Two electrons on a ring with a barrier

Two electrons (ħ = m = 1) move in the continuum on a ring of circumference 6, with −3 ≤ x ≤ 3, in the potential v(x) = χ[−0.25, 0.25], where χ is 1 on its interval and 0 elsewhere. They have the softened Coulomb repulsion w(r) = 0.5/√(r² + 0.0625) along the chord r = (6/π)|sin(πΔx/6)|. E is the lowest singlet without flux. What does a flux Φ of half a quantum do?

Bounds, including those on w and one-electron levels, are rounded outwards (lower ones down, upper ones up). Gaps come from the printed numbers.

The lowest one-electron levels are:
Φ | orbital | free wavenumber | energy to first order in v | certified at least
0 | 1 | 0 | 0 + 0.083 | 0.057
0 | 2, 3 | ±(1/3)π | 0.548 + 0.083 ± 0.080 | 0.551, 0.704
0 | 4, 5 | ±(2/3)π | 2.193 + 0.083 ± 0.069 | 2.207, 2.351
½ | 1, 2 | ±(1/6)π | 0.137 + 0.083 ± 0.082 | 0.137, 0.269
Dropping w gives E ≥ 2 × 0.057 = 0.114, and w ≥ w(6/π) ≥ 0.259 raises that to 0.373.

A preliminary trial state gives E ≤ 0.61. Bazley's inequality w ≥ P[P(w + c)⁻¹P]⁻¹P − c holds for any projection P and shift c > 0. If P keeps the orbital products with energy under the cutoff 0.61 + c, all others stay at or above 0.61, and a finite matrix gives the bound. For the orbitals (1,1) alone, ⟨w⟩ ≈ 0.592 would become 1/1.029 − 0.5 ≈ 0.472 at c = 0.5. The cutoff 1.11 keeps (1,1), (1,2), (1,3) and (2,2), where 1/(w + 0.5) ≈ [[1.029, 0, −0.073, −0.187], [0, 0.857, 0, 0], [−0.073, 0, 0.897, 0.051], [−0.187, 0, 0.051, 1.012]]. From unrounded entries and orbital energies, H becomes [[0.624, 0, 0.072, 0.183], [0, 1.276, 0, 0], [0.072, 0, 1.385, −0.043], [0.183, 0, −0.043, 1.628]], which gives 0.584. The final trial state's main configurations in the first eight orbitals have these uncertified weights.
orbitals | energy | in that matrix's lowest state | in the final trial state
(1,1) | 2 × 0.057 = 0.114 | 0.9597 | 0.9287
(2,2) | 2 × 0.551 = 1.102 | 0.0309 | 0.0405
(3,3) | 2 × 0.704 = 1.408 | left out | 0.0175
(1,3) | 0.057 + 0.704 = 0.761 | 0.0094 | 0.0124
(4,4) | 2 × 2.207 = 4.414 | left out | 0.0003
(5,5) | 2 × 2.351 = 4.702 | left out | 0.0003
all others | – | under 0.0005 | 0.0003

Rayleigh–Ritz gives upper bounds, and gaps are relative to w's effect, 0.491.
c | cutoff | states | lower | upper | gap | time
0.5 | 1.11 | 4 | 0.584 | 0.636 | 11% | 20 ms
3 | 3.61 | 12 | 0.6018 | 0.6083 | 1.3% | 30 ms
10 | 10.61 | 34 | 0.60423 | 0.60473 | 0.10% | 30 ms
30 | 30.61 | 94 | 0.604473 | 0.604529 | 0.011% | 30 ms
At the fixed cutoff 10.61, c = 0.5 gives 0.60129, c = 5 gives 0.60383, c = 10 gives 0.60423 and c = 11 gives only the omitted states' 10.61 − 11 = −0.39. Altogether 0.604473 ≤ E ≤ 0.604529.

The same method encloses the other states.
state | bound without w | main orbitals and weight | lower | upper | minus E
lowest triplet at Φ = 0 | 0.608 | (1,2), over 99% | 0.927571 | 0.927584 | [0.323042, 0.323111]
lowest singlet at Φ = ½ | 0.274 | (1,1), 75% | 0.809402 | 0.809457 | [0.204873, 0.204984]
lowest triplet at Φ = ½ | 0.406 | (1,2), over 99% | 0.728893 | 0.728913 | [0.124364, 0.124440]
The flux raises the ground state by between 0.124364 and 0.124440. The ground state is a singlet at Φ = 0 and a triplet at Φ = ½.

Other repulsions give:
w | ground state at Φ = 0 | at Φ = ½ | shift
0.05/√(r² + 0.0625) | singlet [0.17229, 0.17231] | singlet [0.34326, 0.34327] | [0.17095, 0.17098]
0.125/√(r² + 0.0625) | singlet [0.25463, 0.25465] | singlet [0.43740, 0.43742] | [0.18275, 0.18279]
0.25/√(r² + 0.0625) | singlet [0.38130, 0.38134] | triplet [0.56943, 0.56945] | [0.18809, 0.18815]
0.75/√(r² + 0.0625) | singlet [0.80112, 0.80119] | triplet [0.88648, 0.88651] | [0.08529, 0.08539]